Weighted clusters for the spin-1/2 Heisenberg model in a field on the J₁–J₂–J₃ square lattice, J = (1, 1, 1), h = 4

Spins 1/2 sit on the infinite J₁–J₂–J₃ square lattice. Its 2D cell has one site (A), and A(1,0) is A shifted by (1,0) cells. Each cell's six bonds form three symmetry classes:
class 1, J₁ = 1: A–A(1,0), A–A(0,1) (first neighbours, making a connected net)
class 2, J₂ = 1: A–A(1,1), A–A(1,−1) (second neighbours, making separate nets)
class 3, J₃ = 1: A–A(2,0), A–A(0,2) (third neighbours, making separate nets)
H = Σ J Sᵢ·Sⱼ − h Σ Sᶻᵢ counts each bond once, with h = 4 and ħ = 1. Bound the ground-state energy per site, e.

Bounds are rounded outwards (lower ones down, upper ones up). Unless stated otherwise, gaps and percentages come from the printed numbers.

Let c₁, c₂, c₃ be the means of ⟨S·S⟩ over each class and m that of ⟨Sᶻ⟩ over the sites. Then e = 2c₁ + 2c₂ + 2c₃ − 4m. Let each bond take the field (1/3)|J| from each end. One bond splits by its total Sᶻ, with levels −0.75, 0.25, −1/12, 7/12. Term by term, e ≥ −6 × 0.75 = −4.5000.

Any state bounds e from above. These repeat a unit along the given cell vectors, perhaps with commuting or disjoint gates on top, so that interval arithmetic can evaluate them on the infinite lattice.
optimized unit | repeated by | e ≤
eleven unentangled spins | (5,−6) (1,1) | −1.0307
seven spins with 42 commuting gates exp(−iθSᶻSᶻ), one a bond, in local axes | (3,−4) (1,1) | −1.1157
one 14-site cluster | (3,4) (2,−2) | −1.0851
one 14-site cluster joined by three 4-site gates | (3,4) (2,−2) | −1.1075

For Anderson's cluster bound, spread one cell's total couplings, 2 for c₁, 2 for c₂, 2 for c₃ and −4 for m, over the matching terms in a cluster, to make an operator W. Averaged over its symmetry copies, ⟨W⟩ = e in the ground state, so e ≥ λ for its lowest eigenvalue λ. The weights can be tuned, and other terms added with weights that cancel over equivalent places, since neither changes that average. These are six of 50 clusters tried with tuned weights, each the best trade-off of bound and simplicity in its size range, except V, picked as a weaker contrast:
I, a tetrahedron with two of its 20 neighbours: A, A(1,0), A(−1,0), A(0,−1), A(0,1), A(0,−3)
II, a tetrahedron with four of its 20 neighbours: A, A(1,0), A(−1,0), A(0,−1), A(0,1), A(0,−2), A(1,−2), A(−1,−2)
III, a tetrahedron with six of its 20 neighbours: A, A(1,0), A(−1,0), A(0,−1), A(1,−1), A(−1,−1), A(1,1), A(−1,1), A(2,0), A(−2,0)
IV, A with eleven of its twelve neighbours: A, A(−1,0), A(1,0), A(0,1), A(0,−1), A(−1,1), A(−1,−1), A(−2,0), A(1,1), A(1,−1), A(0,2), A(0,−2)
V, a tetrahedron with eight of its 21 neighbours: A, A(2,0), A(1,1), A(1,−1), A(0,1), A(0,−1), A(2,1), A(2,−1), A(−1,0), A(3,0), A(1,2), A(1,−2)
VI, A with its twelve neighbours: A, A(1,0), A(−1,0), A(0,1), A(0,−1), A(1,1), A(1,−1), A(−1,1), A(−1,−1), A(2,0), A(−2,0), A(0,2), A(0,−2)

The table has certified lower bounds on e, with the number of free weights in brackets. The gap is from a row's best bound to the best trial state's energy, relative to that energy's magnitude, 1.1157.
cluster | sites | bonds by class | equal weights | tuned weights | added pair terms | added three-site terms | gap | seconds
I | 6 | 4+4+3 | −1.8175 | −1.5349 (9) | −1.5200 (19) | −1.5079 (36) | 35% | 0.5
II | 8 | 7+6+6 | −1.5242 | −1.4162 (15) | −1.4120 (37) | −1.3840 (108) | 24% | 2
III | 10 | 11+10+7 | −1.6191 | −1.3726 (18) | −1.3567 (52) | −1.3380 (222) | 20% | 15
IV | 12 | 15+14+9 | −1.5665 | −1.3284 (27) | −1.3160 (87) | not run | 18% | 7
V | 12 | 12+12+6 | −1.9064 | −1.4374 (5) | −1.4238 (15) | −1.3958 (57) | 25% | 9
VI | 13 | 16+16+10 | −1.6031 | −1.2803 (9) | −1.2725 (25) | not run | 14% | 4
On VI, tuned weights close 66% of the gap from −1.6031 and added pair terms 1.6%. The 10 sites of III beat the 12 of V by 0.0578.

Number the sites of VI from 1 to 13. Each row's terms share its weight evenly.
for | terms | equal weight | mean in a ground state of that W | tuned weight
c₁ | 1–2, 1–3, 1–4, 1–5 | 0.5 | −0.129 | 1.104
c₁ | 2–6, 2–7, 3–8, 3–9, 4–6, 4–8, 5–7, 5–9 | 1 | −0.051 | 0.458
c₁ | 2–10, 3–11, 4–12, 5–13 | 0.5 | 0.088 | 0.438
c₂ | 1–6, 1–7, 1–8, 1–9 | 0.5 | −0.008 | 1.121
c₂ | 2–4, 2–5, 3–4, 3–5 | 0.5 | 0.002 | 0.183
c₂ | 6–10, 6–12, 7–10, 7–13, 8–11, 8–12, 9–11, 9–13 | 1 | −0.010 | 0.696
c₃ | 1–10, 1–11, 1–12, 1–13 | 0.8 | −0.355 | 1.619
c₃ | 2–3, 4–5 | 0.4 | −0.247 | 0.115
c₃ | 6–7, 6–8, 7–9, 8–9 | 0.8 | −0.459 | 0.266
m | 1 | −4/13 | −0.347 | −1.556
m | 2, 3, 4, 5 | −16/13 | 0.239 | −0.73
m | 6, 7, 8, 9 | −16/13 | 0.014 | −0.791
m | 10, 11, 12, 13 | −16/13 | 0.458 | −0.923
Equal weights let m be −0.347 on site 1 but 0.458 on the equivalent site 10. Tuning gives these two terms the weights −1.6 and −0.23, and both means become 0.210 in a mixture of the tuned W's lowest states. For total Sᶻ = 3/2, 5/2, 7/2, 9/2, 11/2, W's lowest levels are −1.2802, −1.2802, −1.2806, −1.2805, −1.2668, and no other sector goes below the least of them. With these rounded weights, interval Cholesky factorization proves W ≥ −1.2806, so e ≥ −1.2806. The table's −1.2803 comes from a separate certificate, with the weights tuned to seven decimals.

That optimum still tells apart operators that the lattice makes equivalent. Added terms equalize the sets (a), (b) and (c) in turn, each the best of up to four tried, using four of the 16 further free weights.
set | added terms | mean just before its turn | weight
(a) | Sᶻ₁Sᶻ₆, Sᶻ₁Sᶻ₇, Sᶻ₁Sᶻ₈, Sᶻ₁Sᶻ₉ | 0.043 | 0.214
(a) | Sᶻ₃Sᶻ₄, Sᶻ₃Sᶻ₅, Sᶻ₂Sᶻ₄, Sᶻ₂Sᶻ₅ | 0.022 | −0.136
(a) | Sᶻ₆Sᶻ₁₀, Sᶻ₇Sᶻ₁₀, Sᶻ₈Sᶻ₁₂, Sᶻ₉Sᶻ₁₃, Sᶻ₈Sᶻ₁₁, Sᶻ₉Sᶻ₁₁, Sᶻ₆Sᶻ₁₂, Sᶻ₇Sᶻ₁₃ | 0.022 | −0.078
(b) | Sᶻ₇Sᶻ₈, Sᶻ₆Sᶻ₉ | 0.009 | −0.153
(b) | Sᶻ₁₁Sᶻ₁₂, Sᶻ₁₁Sᶻ₁₃, Sᶻ₁₀Sᶻ₁₂, Sᶻ₁₀Sᶻ₁₃ | 0.050 | 0.153
(c) | SˣSˣ + SʸSʸ on 6–9, 7–8 | 0.147 | −0.124
(c) | SˣSˣ + SʸSʸ on 10–12, 10–13, 11–12, 11–13 | 0.171 | 0.124
The 13 earlier weights are now 1.043, 0.565, 0.392, 1.011, 0.308, 0.681, 1.589, 0.153, 0.258, −1.511, −0.791, −0.81, −0.888. With this rounding, W ≥ −1.2754, so e ≥ −1.2754, a gain of 0.0052. With unrounded weights, the three steps bring 48%, 26% and 26% of the gain. The table's −1.2725 comes from a separate certificate, with all 25 free weights tuned to seven decimals.

The best lower bound is the table's entry for VI with added pair terms, whose certificate isn't printed. So −1.2725 ≤ e ≤ −1.1157, which is 0.0850 to 0.2418 below the unentangled state's −1.0307. Diagonalizing 16 sites with periods (3,2) (2,−4) gives an uncertified −1.0694, which the upper bound rules out for the infinite lattice.
uncertified mean | optimum of cluster VI | best trial state | difference × coefficient in e
c₁ | −0.0209 | −0.0059 | 0.0300
c₂ | 0.0193 | 0.0462 | 0.0538
c₃ | −0.2252 | −0.1606 | 0.1292
m | 0.2047 | 0.2188 | −0.0564
The last column adds up to 0.1566, which differs from cluster VI's gap of 0.1568 owing to rounding.

Retuning cluster IV, without added terms, at other values of h gives these bounds, beside its uncertified means:
h | e ≥ | c₁ | c₂ | c₃ | m
1 | −0.9586 | −0.07 | −0.02 | −0.36 | 0.05
2 | −1.0331 | −0.06 | −0.01 | −0.35 | 0.10
3 | −1.1548 | −0.05 | 0.005 | −0.31 | 0.15
5 | −1.5516 | 0.02 | 0.05 | −0.23 | 0.24
6 | −1.8090 | 0.03 | 0.06 | −0.18 | 0.27
8 | −2.5139 | 0.15 | 0.17 | 0.09 | 0.42
Used as a trial state at another h, the original ground state has energy e + (−m)(h − 4), which can't be below that row's bound. Since e ≤ −1.1157, h = 6 gives m ≤ (−1.8090 + 1.1157)/(−2) ≤ 0.347 and h = 1 gives m ≥ (−0.9586 + 1.1157)/3 ≥ 0.052.